Energy bounds for the spin-½ XXZ chain with bonds from the substitution A → AB, B → AAB

An infinite chain has spins Sₙ of length ½ (ħ = 1). A bond of type A adds SˣₙSˣₙ₊₁ + SʸₙSʸₙ₊₁ + 2 SᶻₙSᶻₙ₊₁ to H, and one of type B adds −(SˣₙSˣₙ₊₁ + SʸₙSʸₙ₊₁) − 2 SᶻₙSᶻₙ₊₁. The letters are those of the infinite word that A → AB, B → AAB generates. Bound the ground-state energy per site, e.

Bounds are rounded outwards (lower ones down, upper ones up). Gaps come from the printed bounds.

The word begins ABAABABABAABABAABABAABAB. The letter counts transform by [[1, 2], [1, 1]], with leading eigenvalue 1 + √2, so A and B have frequencies 2 − √2 and −1 + √2. Counting longer words in the substituted ones gives theirs likewise. Share each term equally among the windows of three spins that hold it. H is the sum of the windows' operators, so e is at least the mean of their lowest levels.

bonds | frequency | operator | lowest level
AA | 3 − 2√2 | 0.5 (Sˣ₁Sˣ₂ + Sʸ₁Sʸ₂) + Sᶻ₁Sᶻ₂ + 0.5 (Sˣ₂Sˣ₃ + Sʸ₂Sʸ₃) + Sᶻ₂Sᶻ₃ | −(1 + √3)/4 ≈ −0.68301
AB | −1 + √2 | 0.5 (Sˣ₁Sˣ₂ + Sʸ₁Sʸ₂) + Sᶻ₁Sᶻ₂ − 0.5 (Sˣ₂Sˣ₃ + Sʸ₂Sʸ₃) − Sᶻ₂Sᶻ₃ | −√6/4 ≈ −0.61237
BA | −1 + √2 | −0.5 (Sˣ₁Sˣ₂ + Sʸ₁Sʸ₂) − Sᶻ₁Sᶻ₂ + 0.5 (Sˣ₂Sˣ₃ + Sʸ₂Sʸ₃) + Sᶻ₂Sᶻ₃ | −√6/4 ≈ −0.61237

So e ≥ −0.6245.

On four spins equal shares give −0.6339. Shares may depend on the word, if they still add up along the chain. These optimized and rounded ones do better:

bonds | frequency | operator | lowest level
AAB | 3 − 2√2 | 0.25 (Sˣ₁Sˣ₂ + Sʸ₁Sʸ₂) + Sᶻ₁Sᶻ₂ + 0.75 (Sˣ₂Sˣ₃ + Sʸ₂Sʸ₃) + Sᶻ₂Sᶻ₃ − 0.5 (Sˣ₃Sˣ₄ + Sʸ₃Sʸ₄) − Sᶻ₃Sᶻ₄ | −0.9004
ABA | −1 + √2 | 0 | 0
BAA | 3 − 2√2 | −0.5 (Sˣ₁Sˣ₂ + Sʸ₁Sʸ₂) − Sᶻ₁Sᶻ₂ + 0.75 (Sˣ₂Sˣ₃ + Sʸ₂Sʸ₃) + Sᶻ₂Sᶻ₃ + 0.25 (Sˣ₃Sˣ₄ + Sʸ₃Sʸ₄) + Sᶻ₃Sᶻ₄ | −0.9004
BAB | −4 + 3√2 | −0.5 (Sˣ₁Sˣ₂ + Sʸ₁Sʸ₂) − Sᶻ₁Sᶻ₂ + Sˣ₂Sˣ₃ + Sʸ₂Sʸ₃ + 2 Sᶻ₂Sᶻ₃ − 0.5 (Sˣ₃Sˣ₄ + Sʸ₃Sʸ₄) − Sᶻ₃Sᶻ₄ | −√6/2 ≈ −1.2247

So e ≥ −0.6062.

On five spins equal shares give −0.6053. These optimized and rounded ones do better:

bonds | frequency | operator | lowest level
AABA | 3 − 2√2 | 0.2 (Sˣ₁Sˣ₂ + Sʸ₁Sʸ₂) + 1.4 Sᶻ₁Sᶻ₂ + 0.6 (Sˣ₂Sˣ₃ + Sʸ₂Sʸ₃) + 0.6 Sᶻ₂Sᶻ₃ − 0.5 (Sˣ₃Sˣ₄ + Sʸ₃Sʸ₄) − Sᶻ₃Sᶻ₄ + 0.2 (Sˣ₄Sˣ₅ + Sʸ₄Sʸ₅) | −0.8742
ABAA | 3 − 2√2 | 0.2 (Sˣ₁Sˣ₂ + Sʸ₁Sʸ₂) − 0.5 (Sˣ₂Sˣ₃ + Sʸ₂Sʸ₃) − Sᶻ₂Sᶻ₃ + 0.6 (Sˣ₃Sˣ₄ + Sʸ₃Sʸ₄) + 0.6 Sᶻ₃Sᶻ₄ + 0.2 (Sˣ₄Sˣ₅ + Sʸ₄Sʸ₅) + 1.4 Sᶻ₄Sᶻ₅ | −0.8742
ABAB | −4 + 3√2 | 0.2 (Sˣ₁Sˣ₂ + Sʸ₁Sʸ₂) − 0.3 (Sˣ₂Sˣ₃ + Sʸ₂Sʸ₃) − 0.7 Sᶻ₂Sᶻ₃ + 0.3 (Sˣ₃Sˣ₄ + Sʸ₃Sʸ₄) + Sᶻ₃Sᶻ₄ − 0.2 (Sˣ₄Sˣ₅ + Sʸ₄Sʸ₅) − 0.3 Sᶻ₄Sᶻ₅ | −0.5903
BAAB | 3 − 2√2 | 0 | 0
BABA | −4 + 3√2 | −0.2 (Sˣ₁Sˣ₂ + Sʸ₁Sʸ₂) − 0.3 Sᶻ₁Sᶻ₂ + 0.3 (Sˣ₂Sˣ₃ + Sʸ₂Sʸ₃) + Sᶻ₂Sᶻ₃ − 0.3 (Sˣ₃Sˣ₄ + Sʸ₃Sʸ₄) − 0.7 Sᶻ₃Sᶻ₄ + 0.2 (Sˣ₄Sˣ₅ + Sʸ₄Sʸ₅) | −0.5903

So e ≥ −0.5865.

From above, cut the chain into blocks in symmetrized ground states, so that cut bonds average to zero. For example, open blocks have ground energies −1.000 for A, −0.500 for B, −1.804 for AAB, −2.137 for ABA and −1.637 for BAB. Optimized cuts give e ≤ −0.414 for blocks of up to 2 spins, −0.49099 for 4, −0.517 for 6, −0.532 for 8, −0.543 for 10, −0.548 for 12 and −0.551 for 14. With up to six, the main blocks are BABAA (42% of the spins), ABABA (42%) and ABAA (15%). After 8 substitutions A and B become blocks of 985 and 1393 spins that tile the chain with the frequencies of A and B. On them, matrix-product states of bond dimension 16 have energies of at most −566.06 and −800.67, so the mean energy over the mean length gives e ≤ −0.5747.

In the optimized lower bounds below, each window may pass to the next any operator on their common spins, which can beat the shares printed above. A gap is the distance to −0.5747, as a fraction of |e| ≈ 0.5747.

spins | words | equal shares | gap | optimized | gap | time
3 | 3 | −0.6245 | 8.7% | −0.6245 | 8.7% | 0.1 s
4 | 4 | −0.6339 | 10% | −0.604 | 5.1% | 0.3 s
5 | 5 | −0.6053 | 5.3% | −0.585 | 1.8% | 0.4 s
6 | 6 | −0.606 | 5.4% | −0.5808 | 1.1% | 1 s
7 | 7 | −0.597 | 3.9% | −0.5772 | 0.44% | 9 s

Hence −0.5772 ≤ e ≤ −0.5747. The lower bound comes from the optimized windows of seven spins in this table, by a separate certificate that is not printed.